A particle in a floor plan of twelve rectangles

· · · A ·
· · B C ·
D E F G H
I J K · L

The columns are 2, 2, 1, 4 and 1 wide, and the rows, from the top, 1, 4, 2 and 3 high. Bound the lowest eigenvalue λ of the continuum −∇² in the lettered region, with ψ = 0 on its walls. How is the kinetic energy shared between the directions?

Bounds, including the ranges in percent, are rounded outwards (lower ones down, upper ones up). Gaps and those ranges come from the printed bounds.

Enlarging the region lowers λ, so the enclosing 10×10 box gives λ ≥ π²(1/100 + 1/100) ≥ 0.1973. Rounding it into a disc of the same area 62 also lowers it (Faber–Krahn), so λ ≥ 2.4048²π/62 ≥ 0.2930. Along a wall-to-wall chord of length ℓ, the kinetic energy is at least π²/ℓ² per unit probability. Summed over the axis-parallel chords through a point, 1/ℓ² is 1/100 + 1/81 = 181/8100 in F; 1/100 + 1/49 = 149/4900 in G; 1/100 + 1/25 = 1/20 in D, E and H; 1/81 + 1/25 = 106/2025 in B and K; 1/49 + 1/25 = 74/1225 in C; 1/25 + 1/25 = 2/25 in I and J; and no less in A and L. So λ ≥ 181π²/8100 ≥ 0.2205.

The inscribed 5×6 rectangle BCFG gives λ ≤ 61π²/900 ≤ 0.6690. A better trial state mixes the normalized ground states of four rectangles, each extended by zero: u₁ on BCFG (5×6, level 0.6690), u₂ on DEFIJK (5×5, level 0.7896), u₃ on ACG (4×7, level 0.8183) and u₄ on DEFGH (10×2, level 2.567). Where they overlap, (∫uᵢuⱼ, ∫∇uᵢ·∇uⱼ) is (0.00353, −0.0228) for u₁u₂; (0.896, 0.535) for u₁u₃; (0.270, 0.101) for u₁u₄; (0.273, 0.136) for u₂u₄; (0.181, 0.0546) for u₃u₄. These are rounded to the safe side, and ψ = 10u₁ + 2u₂ + 3u₃ + u₄ has ∫ψ² ≥ 175.4792 and ∫|∇ψ|² ≤ 114.0697, so λ ≤ 0.6501.

Hersch's method gives each shared edge its own number p, and adds p∫ψ² over that edge to the energy on one side and −p∫ψ² on the other, which changes nothing in total. Each rectangle then separates into intervals with these Robin coefficients at their ends (∞ at walls), and λ is at least the lowest rectangle's level. The table gives each interval's two coefficients and its ground state, with rounded constants and coordinates measured within the rectangle, and adds up the exact levels, each rounded down.

rectangle | x ends: ground state | y ends: ground state | level ≥
A | (∞, ∞): sin(πx/4) | (−1.01, ∞): sinh(0.173(1−y)) | 0.616 − 0.031 = 0.585
B | (∞, −0.82): sin(0.722x) | (−0.17, ∞): sin(0.237(4−y)) | 0.520 + 0.056 = 0.576
C | (0.82, ∞): sin(0.623(4−x)) | (0.21, 1.01): sin(0.413(4−y) + 0.39) | 0.388 + 0.170 = 0.558
D | (∞, −0.37): sin(0.430x) | (−0.22, ∞): sin(0.613(2−y)) | 0.185 + 0.375 = 0.560
E | (0.37, −0.42): cosh(0.432x + 1.3) | (0.14, ∞): sin(0.866(2−y)) | −0.187 + 0.749 = 0.562
F | (0.42, −0.16): cos(0.421x − 0.78) | (0.89, 0.17): cos(0.617y − 0.96) | 0.177 + 0.380 = 0.557
G | (0.16, 1.39): sin(0.413(4−x) + 0.29) | (∞, −0.21): sin(0.623y) | 0.170 + 0.387 = 0.557
H | (−1.39, ∞): sinh(1.12(1−x)) | (3.05, ∞): sin(1.36(2−y)) | −1.266 + 1.852 = 0.586
I | (∞, −0.39): sin(0.397x) | (∞, 0.22): sin(0.635y) | 0.157 + 0.402 = 0.559
J | (0.39, 0.51): cos(0.623x − 0.56) | (∞, −0.14): sin(0.415y) | 0.387 + 0.172 = 0.559
K | (−0.51, ∞): sin(1.15(1−x)) | (∞, −0.89): sinh(0.881y) | 1.333 − 0.777 = 0.556
L | (∞, ∞): sin(πx) | (∞, −3.05): sinh(3.05y) | 9.869 − 9.303 = 0.566

Hence λ ≥ 0.556, set by K. Subdividing tightens this. Each row below uses the optimal p on its grid for the lower bound, and Rayleigh–Ritz with piecewise biquadratic functions for the upper one. Graded parts grow as 1:3:5:… from both ends.

parts per side | numbers p | functions | lower | upper | gap/upper | time
1 | 14 | 29 | 0.559 | 0.601 | 7.0% | 6 ms
2 equal | 76 | 153 | 0.574 | 0.594 | 3.4% | 20 ms
4 equal | 344 | 689 | 0.5826 | 0.5914 | 1.5% | 40 ms
8 equal | 1456 | 2913 | 0.5866 | 0.5907 | 0.69% | 0.2 s
8 graded | 1456 | 2913 | 0.5884 | 0.5903 | 0.32% | 0.2 s
16 graded | 5984 | 11969 | 0.58963 | 0.59017 | 0.091% | 0.8 s

The certificate's 0.556 closes 89% of the gap between Faber–Krahn's 0.2930 and the upper bound 0.59017.

Let T be the ground state's kinetic energy along the x axis. Multiplying that term by t is the same as dividing lengths along the axis by √t, and the new level is at most 0.59017 + (t − 1)T.

t | lower | upper | hence
0.25 | 0.30373 | 0.30407 | T ≤ 0.382
0.64 | 0.45445 | 0.45507 | T ≤ 0.377
0.81 | 0.51860 | 0.51935 | T ≤ 0.377
1.21 | 0.6661 | 0.6673 | T ≥ 0.361
1.44 | 0.7486 | 0.7500 | T ≥ 0.360
4 | 0.97 | 1.53 | T ≥ 0.126

With 0.58963 ≤ λ ≤ 0.59017, T is 61% to 64% of λ along x (the best trial state has 62.7%).